A particle in a wavy disc with the harmonics 1 and 4

A hard wall follows (1.5ρ cos t, ρ sin t), with ρ = 1 + 0.3 cos t − 0.1 cos 4t. Bound the lowest eigenvalue λ of the continuum −∇² inside.

Bounds, including those on the sums u and v, are rounded outwards (lower ones down, upper ones up). Percentages come from the printed bounds.

The area is 1.575π, so Faber–Krahn gives λ ≥ 3.671. In polar coordinates, these two sums solve −∇²ψ = k²ψ exactly, for k = 1.93 and 2.07:

u = J₀(1.93r) + 0.64 J₁(1.93r) cos θ + 0.94 J₂(1.93r) cos 2θ + 0.35 J₃(1.93r) cos 3θ − 1.3 J₄(1.93r) cos 4θ
v = J₀(2.07r) + 0.92 J₁(2.07r) cos θ + 0.91 J₂(2.07r) cos 2θ + 0.42 J₃(2.07r) cos 3θ − 0.85 J₄(2.07r) cos 4θ

Along the part of the wall that symmetry doesn't repeat, with each term rounded to four decimals and left out if that gives zero:

t | r, θ | u on the wall | v on the wall
0° | 1.800, 0.0° | −0.3764 + 0.0949 + 0.4341 + 0.1342 − 0.2606 = 0.0262 | −0.4005 + 0.0396 + 0.3855 + 0.1729 − 0.2034 = −0.0059
15° | 1.825, 10.1° | −0.3830 + 0.0808 + 0.4020 + 0.1176 − 0.2053 = 0.0121 | −0.4022 + 0.0200 + 0.3533 + 0.1508 − 0.1598 = −0.0379
30° | 1.823, 21.1° | −0.3826 + 0.0774 + 0.3182 + 0.0615 − 0.0272 = 0.0473 | −0.4021 + 0.0201 + 0.2799 + 0.0789 − 0.0212 = −0.0444
45° | 1.673, 33.7° | −0.3274 + 0.1331 + 0.1744 − 0.0234 + 0.1499 = 0.1066 | −0.3747 + 0.1172 + 0.1621 − 0.0308 + 0.1189 = −0.0073
60° | 1.375, 49.1° | −0.1215 + 0.1909 − 0.0624 − 0.0723 + 0.1119 = 0.0466 | −0.2034 + 0.2375 − 0.0625 − 0.0994 + 0.0915 = −0.0363
75° | 1.070, 68.1° | 0.1867 + 0.1365 − 0.2491 − 0.0445 − 0.0021 = 0.0275 | 0.1023 + 0.1900 − 0.2614 − 0.0631 − 0.0017 = −0.0339
90° | 0.900, 90.0° | 0.3766 − 0.2734 − 0.0265 = 0.0767 | 0.3033 − 0.2923 − 0.0224 = −0.0114
105° | 0.908, 111.9° | 0.3675 − 0.1385 − 0.1999 + 0.0294 − 0.0012 = 0.0573 | 0.2935 − 0.1995 − 0.2136 + 0.0423 − 0.0010 = −0.0783
120° | 1.031, 130.9° | 0.2297 − 0.2419 − 0.0471 + 0.0375 + 0.0416 = 0.0198 | 0.1472 − 0.3400 − 0.0496 + 0.0534 + 0.0349 = −0.1541
135° | 1.132, 146.3° | 0.1191 − 0.2972 + 0.1417 + 0.0107 + 0.0425 = 0.0168 | 0.0326 − 0.4071 + 0.1475 + 0.0151 + 0.0355 = −0.1764
150° | 1.100, 158.9° | 0.1537 − 0.3380 + 0.2646 − 0.0236 − 0.0055 = 0.0512 | 0.0681 − 0.4670 + 0.2766 − 0.0333 − 0.0046 = −0.1602
165° | 0.972, 169.9° | 0.2961 − 0.3664 + 0.2859 − 0.0331 − 0.0266 = 0.1559 | 0.2173 − 0.5216 + 0.3034 − 0.0474 − 0.0224 = −0.0707
180° | 0.900, 180.0° | 0.3766 − 0.3710 + 0.2734 − 0.0315 − 0.0265 = 0.2210 | 0.3033 − 0.5352 + 0.2923 − 0.0453 − 0.0224 = −0.0073

A fine grid with a bound on the second derivative proves u ≥ 0.011 and v ≤ −0.0057 on the whole wall. As v(0) = 1, a nodal domain of v lies inside, so λ ≤ 2.07² = 4.2849. If u were negative somewhere inside, that nodal domain would have the level 1.93², and so by Faber–Krahn an area of at least 1.552π. For r ≤ 0.2, |Jₘ(x)| ≤ (x/2)ᵐ/m! gives u ≥ J₀(0.386) − 0.142 > 0. The remaining area 1.535π is too small. So u is positive, and by Barta λ ≥ 1.93² = 3.7249. Linear programs for the coefficients, which must leave a margin for the gaps in the grid, give:

highest order | lower | upper | gap/upper | time
0 | 1.71 | none found | – | 0.2 s
1 | 2.52 | 7.15 | 65% | 0.5 s
2 | 3.55 | 4.49 | 21% | 0.5 s
4 | 3.81 | 4.25 | 10% | 0.7 s
7 | 3.96 | 4.11 | 3.6% | 0.6 s
11 | 4.003 | 4.074 | 1.7% | 1.0 s
17 | 4.008 | 4.070 | 1.5% | 1.8 s

The best lower bound, 4.008, beats Faber–Krahn by 9.2%.